Bounds on the charge gap of quinoxaline in the Hubbard model

The molecule is C₈H₆N₂, with the SMILES c1ccc2nccnc2c1. Its 10 heavy atoms, numbered in that order, have one π orbital each, and the 11 bonds are 1–2–…–10, 1–10 and 4–9. The Hamiltonian is H = −t Σ hᵢⱼ + Σ εᵢnᵢ + U Σ nᵢ↑nᵢ↓, where hᵢⱼ = Σσ (c†ᵢσ cⱼσ + h.c.) hops along a bond. Here t = 1 and U = 3, so energies are in units of t. The site energy εᵢ is −0.5 on nitrogens 5 and 8, and 0 elsewhere.

E(N) is the lowest energy of this finite lattice model with N π electrons and any spin. We bound Δ = E(11) + E(9) − 2E(10), the model's ionization energy less its electron affinity.

Bounds are rounded outwards (lower ones down, upper ones up). Differences and percentages come from the printed numbers.

The Hückel levels are −2.4142, −1.6861, −1.5149, −1, −0.7642, 0.4142, 1, 1.1861, 1.5502 and 2.2288, so 10 free electrons close a shell below a gap of 1.1784. Atom by atom, the frontier orbitals are (0.29, −0.29, −0.51, −0.10, 0.33, 0.19, −0.19, −0.33, 0.10, 0.51) at −0.7642 and (0.23, 0.23, −0.33, −0.10, 0.47, −0.33, −0.33, 0.47, −0.10, −0.33) at 0.4142.

energy | N = 9 | N = 10 | N = 11 | second difference
free electrons | −13.9946 | −14.7588 | −14.3446 | 1.1784
least interaction energy | 0 | 0 | 3 | 3
best determinant found (upper bounds) | −8.106 | −7.540 | −5.373 | 1.601
Lanczos vector (upper bounds) | −9.315 | −8.724 | −6.582 | 1.551

The Lanczos vectors have spins 1/2, 0 and 1/2. To prove Δ > 0, lower bounds on E(9) and E(11) must add up to more than 2×(−8.724) = −17.448. For each N we minimize ⟨H⟩ over moments for which ⟨A†B⟩ is a positive semidefinite matrix and ⟨A†(Σnᵢ − N)⟩ = 0, averaging over the symmetry (1↔2, 3↔10, 4↔9, 5↔8, 6↔7), and verify the dual solution in interval arithmetic. For N = 9 and 11 every multiplet has a member with total Sᶻ = ½, so that is fixed too. Rung 0 draws A and B from 1, cᵢσ, nᵢ, nᵢ↑nᵢ↓, cᵢ↑cᵢ↓ and the spins Sᵢ, and each later rung adds a family, all together with adjoints, spin-rotated images and i ↔ j.

rung | added | most moments | seconds | E(9) ≥ | E(10) ≥ | E(11) ≥ | Δ ≥ | Δ ≤
0 | – | 325 | 0.7 | −13.992 | −14.684 | −11.341 | −7.885 | 13.471
1 | nᵢ↓cᵢ↑ on the 10 atoms | 465 | 0.8 | −10.215 | −9.390 | −7.420 | −0.187 | 2.883
2 | Sᶻᵢcⱼ↑ + S⁻ᵢcⱼ↓ on the 11 bonds | 1052 | 4.4 | −9.773 | −9.040 | −6.998 | 0.677 | 2.183
3 | Sᶻᵢcₖ↑ + S⁻ᵢcₖ↓ on the 14 pairs i, k two bonds apart | 2420 | 37 | −9.684 | −8.934 | −6.913 | 0.851 | 1.971
4 | c†ⱼ↓cᵢ↑cᵢ↓ on the 11 bonds | 3751 | 108 | −9.654 | −8.928 | −6.885 | 0.909 | 1.959
5 | c†ᵢσ cⱼσ′ and cᵢσ cⱼσ′ on the 11 bonds | 4450 | 119 | −9.617 | −8.906 | −6.850 | 0.981 | 1.915

Rung 2 is the first to prove Δ > 0. By the last, 10 electrons are favoured over both 9 and 11 for every chemical potential between −8.724 + 9.617 = 0.893 and −6.850 + 8.724 = 1.874. The last brackets on the three energies are 0.302, 0.182 and 0.268 wide, which makes that on Δ 0.934 wide, or 60% of the trial states' |Δ|.

Rung 3 gives these bounds when it is told less about the sector.

rung 3 with | E(9) ≥ | E(10) ≥ | E(11) ≥ | Δ ≥ | Δ ≤
no condition on Sᶻ | −9.744 | −8.934 | −6.969 | 0.735 | 1.971
only ⟨Σnᵢ⟩ = N | −9.744 | −8.934 | −6.969 | 0.735 | 1.971

These are some of the last rung's uncertified moments, with the symmetry-averaged trial states' in brackets.

moment | N = 9 | N = 10 | N = 11
⟨n₁⟩ | 0.888 (0.887) | 0.993 (0.994) | 1.070 (1.061)
⟨n₃⟩ | 0.863 (0.826) | 0.994 (0.996) | 1.092 (1.092)
⟨n₄⟩ | 0.891 (0.917) | 0.980 (0.980) | 1.060 (1.038)
⟨n₅⟩ | 0.971 (0.973) | 1.064 (1.065) | 1.208 (1.240)
⟨n₆⟩ | 0.886 (0.897) | 0.969 (0.964) | 1.069 (1.069)
Σ⟨nᵢ↑nᵢ↓⟩ | 0.977 (1.127) | 1.402 (1.492) | 2.002 (2.147)

For other values of U rung 3 gives:

U | E(9) | E(10) | E(11) | Δ ≥ | trial Δ | Δ ≤
1 | [−12.200, −12.139] | [−12.440, −12.407] | [−11.507, −11.457] | 1.107 | 1.218 | 1.284
2 | [−10.782, −10.582] | [−10.506, −10.392] | [−9.043, −8.872] | 0.959 | 1.330 | 1.558
4 | [−8.836, −8.317] | [−7.688, −7.403] | [−5.048, −4.566] | 0.922 | 1.923 | 2.493
8 | [−6.870, −6.111] | [−4.864, −4.580] | [0.936, 1.674] | 3.226 | 4.723 | 5.291
16 | [−5.432, −4.699] | [−2.992, −2.853] | [10.379, 11.103] | 10.653 | 12.110 | 12.388